Casimir bounds for Fe₈ as a butterfly with four outer sites

All 8 sites are Fe³⁺ (s = 5/2). H = Σ J Sᵢ·Sⱼ over 13 bonds (model values, cm⁻¹):
J = 120 on 1–3, 1–4, 2–3, 2–4
J = 25 on 1–5, 1–6, 2–7, 2–8, 3–5, 3–7, 4–6, 4–8
J = 20 on 1–2
Bound E₀, the lowest of its 1,679,616 energies, by splitting H into solvable pieces.

Bounds are rounded outwards (lower ones down, upper ones up). Gaps, the slack and its shares come from the printed numbers.

If H is a sum of pieces, E₀ is at least the sum of their lowest eigenvalues. S(A) sums the spins on the sites A, so S(A)² = Σ s(s+1) + 2Σ Sᵢ·Sⱼ. Two such spins of sizes a and b, coupled to c (written a ⊗ b → c), have S(A)·S(B) = [c(c+1) − a(a+1) − b(b+1)]/2. Images are under the 4 symmetries generated by (3 4)(5 6)(7 8) and (1 2)(5 7)(6 8).

Minimizing each bond, E₀ ≥ −20×(5/2)×(5/2 + 1) − 4×120×(5/2)×(5/2 + 1) − 8×25×(5/2)×(5/2 + 1) = −6125. That would need S₁·S(2…6) = −5×8.75 = −43.75, below its minimum −33.75.

A star is a site with some of its neighbours. A linear program shares the couplings among stars:
  10 S₁·S(2…6) ≥ −10×(5/2)×(25/2 + 1) = −337.5; likewise S₂·S(1,3,4,7,8)
  15 S₁·S(3,4,5,6) ≥ −15×(5/2)×(10 + 1) = −412.5; likewise S₂·S(3,4,7,8)
  25 S₃·S(1,2,5,7) ≥ −25×(5/2)×(10 + 1) = −687.5; likewise S₄·S(1,2,6,8)
  70 S₁·S(3,4) ≥ −70×(5/2)×(5 + 1) = −1050; likewise S₂·S(3,4)
Pairs in several pieces get their full J: 2×10 = 20 on 1–2; 70 + 25 + 15 + 10 = 120 on 1–3; 15 + 10 = 25 on 1–5 (and pairs equivalent by symmetry). So E₀ ≥ −2×337.5 − 2×412.5 − 2×687.5 − 2×1050 = −4975. No weights do better: ⟨Sᵢ·Sⱼ⟩ = −6.25 on 1–2, 1–5, 1–6, 2–7, 2–8, 3–5, 3–7, 4–6, 4–8; −7.5 on 1–3, 1–4, 2–3, 2–4 obeys all such inequalities at this energy. But it makes S(1,2,3)² = 26.25 + 2×(−6.25 − 2×7.5) = −16.25, below its minimum 0.75.

Adding triangles:
  85 S₁·S(3,4) ≥ −85×(5/2)×(5 + 1) = −1275; likewise S₂·S(3,4)
  5 S(1,2,3)² ≥ 5×(1/2)×(3/2) = 3.75; likewise S(1,2,4)²
  12.5 S(1,3,5)² ≥ 12.5×(1/2)×(3/2) = 9.375; likewise S(1,4,6)², S(2,3,7)² and S(2,4,8)²
Pairs in several pieces get their full J: 2×10 = 20 on 1–2; 85 + 25 + 10 = 120 on 1–3 (and pairs equivalent by symmetry). Subtract the squares' s(s+1) terms, 180×8.75 = 1575. So E₀ ≥ −2×1275 + 2×3.75 + 4×9.375 − 1575 = −4080. Bicliques such as S(1,2)·S(3,4) gain nothing.

S(A)², S(B)² and S(A)·S(B) commute, so mixed pieces are solvable too, bonded or not:
  18 S(1,3)·S(2,4,5) + 25.25 S(1,3)² + 2.5 S(2,4,5)² is least at 0 ⊗ 1/2 → 1/2: 18×0 + 25.25×0 + 2.5×0.75 = 1.875 [4 images]
  5 S₁·S(3,4,5) + S(3,4,5)² is least at 5/2 ⊗ 11/2 → 3: 5×(−16.25) + 35.75 = −45.5 [4 images]
  5 S₃·S(1,2,5) + S(1,2,5)² is least at 5/2 ⊗ 11/2 → 3: 5×(−16.25) + 35.75 = −45.5 [4 images]
  −7 S₅·S(2,4) + 4.25 S(2,4)² is least at 5/2 ⊗ 2 → 9/2: −7×5 + 4.25×6 = −9.5 [4 images]
  −60 S₁·S₂ ≥ −60×(5/2)×(5/2) = −375
  −80 S₃·S₄ ≥ −80×(5/2)×(5/2) = −500
Pairs in several pieces get their full J: 4×18 + 4×2 − 60 = 20 on 1–2; 50.5 + 2×18 + 8.5 + 5×5 = 120 on 1–3; 18 + 5 + 2 = 25 on 1–5, 3–5; 5 + 2 − 7 = 0 on 1–7, 3–6; 4×18 + 4×2 − 80 = 0 on 3–4 (and pairs equivalent by symmetry). Subtract the squares' s(s+1) terms, 290×8.75 = 2537.5. So E₀ ≥ 4×1.875 − 4×45.5 − 4×45.5 − 4×9.5 − 375 − 500 − 2537.5 = −3807.

Any state's mean energy bounds E₀ from above. A collinear state with 3, 4 down frustrates 1–2, 1–5, 1–6, 2–7, 2–8 and gives −4×750 − 4×156.25 + 125 + 4×156.25 = −2875. In a coupled state Sᵢ acts as gᵢS(A) (projection theorem), with g = 1 at first. Joining A to B adds the energy K times the product S(A)·S(B), where K = Σ J gᵢgⱼ over the bonds between them:
  Align S(1,2) to 5: g = 1/2, inner bonds 20×6.25 = 125.
  Align S(3,4) to 5: g = 1/2.
  Align S(5,6,7,8) to 10: g = 1/4.
  S(1,2) with S(3,4), 5 ⊗ 5 → 1: product (2 − 30 − 30)/2 = −29, K = 4×120×(1/2)×(1/2) = 120, energy −3480; g scales by 1/2 and 1/2.
  S(1,2,3,4) with S(5,6,7,8), 1 ⊗ 10 → 9: product (90 − 2 − 110)/2 = −11, K = 8×25×(1/4)×(1/4) = 12.5, energy −137.5.
So E₀ ≤ 125 − 3480 − 137.5 = −3492.5, with S = 9.

method | certified E₀ | relative gap to −3528.7
13 bonds | ≥ −6125.0 | 74%
+ 78 stars | ≥ −4975.0 | 41%
+ 6 triangles | ≥ −4080.0 | 16%
+ 5 bicliques | ≥ −4080.0 | 16%
18 pieces as above | ≥ −3807.0 | 7.9%
best mixed pieces found (0.2 s) | ≥ −3802.9 | 7.8%
SDP, ⟨O†O⟩ ≥ 0 for O linear in the spins (10 moments, <0.1 s) | ≥ −4134.1 | 17%
SDP, O quadratic (128 moments, 0.3 s) | ≥ −3565.5 | 1.0%
collinear | ≤ −2875.0 | 19%
coupled | ≤ −3492.5 | 1.0%
matrix-product state (80 multiplets kept, S = 2, 10 s) | ≤ −3528.7 | 0

Uncertified ⟨Sᵢ·Sⱼ⟩, averaged over images, in the matrix-product state (coupled state in brackets): 5.83 (6.25) on 1–2, −7.35 (−7.25) on 1–3, −0.90 (−0.69) on 1–5, −0.29 (−0.69) on 3–5. The last split's slack, −3528.7 + 3807 = 278.3, divides among its pieces by how far their means in that state (from unrounded correlations) exceed their minima:
piece | mean | minimum | share with images
18 S(1,3)·S(2,4,5) + 25.25 S(1,3)² + 2.5 S(2,4,5)² | 35.6 | 1.875 | 48%
−7 S₅·S(2,4) + 4.25 S(2,4)² | 4 | −9.5 | 19%
5 S₃·S(1,2,5) + S(1,2,5)² | −36.7 | −45.5 | 13%
−60 S₁·S₂ | −350 | −375 | 9%
5 S₁·S(3,4,5) + S(3,4,5)² | −39.8 | −45.5 | 8%
−80 S₃·S₄ | −494.0 | −500 | 2%
Rounding makes the shares total 99%.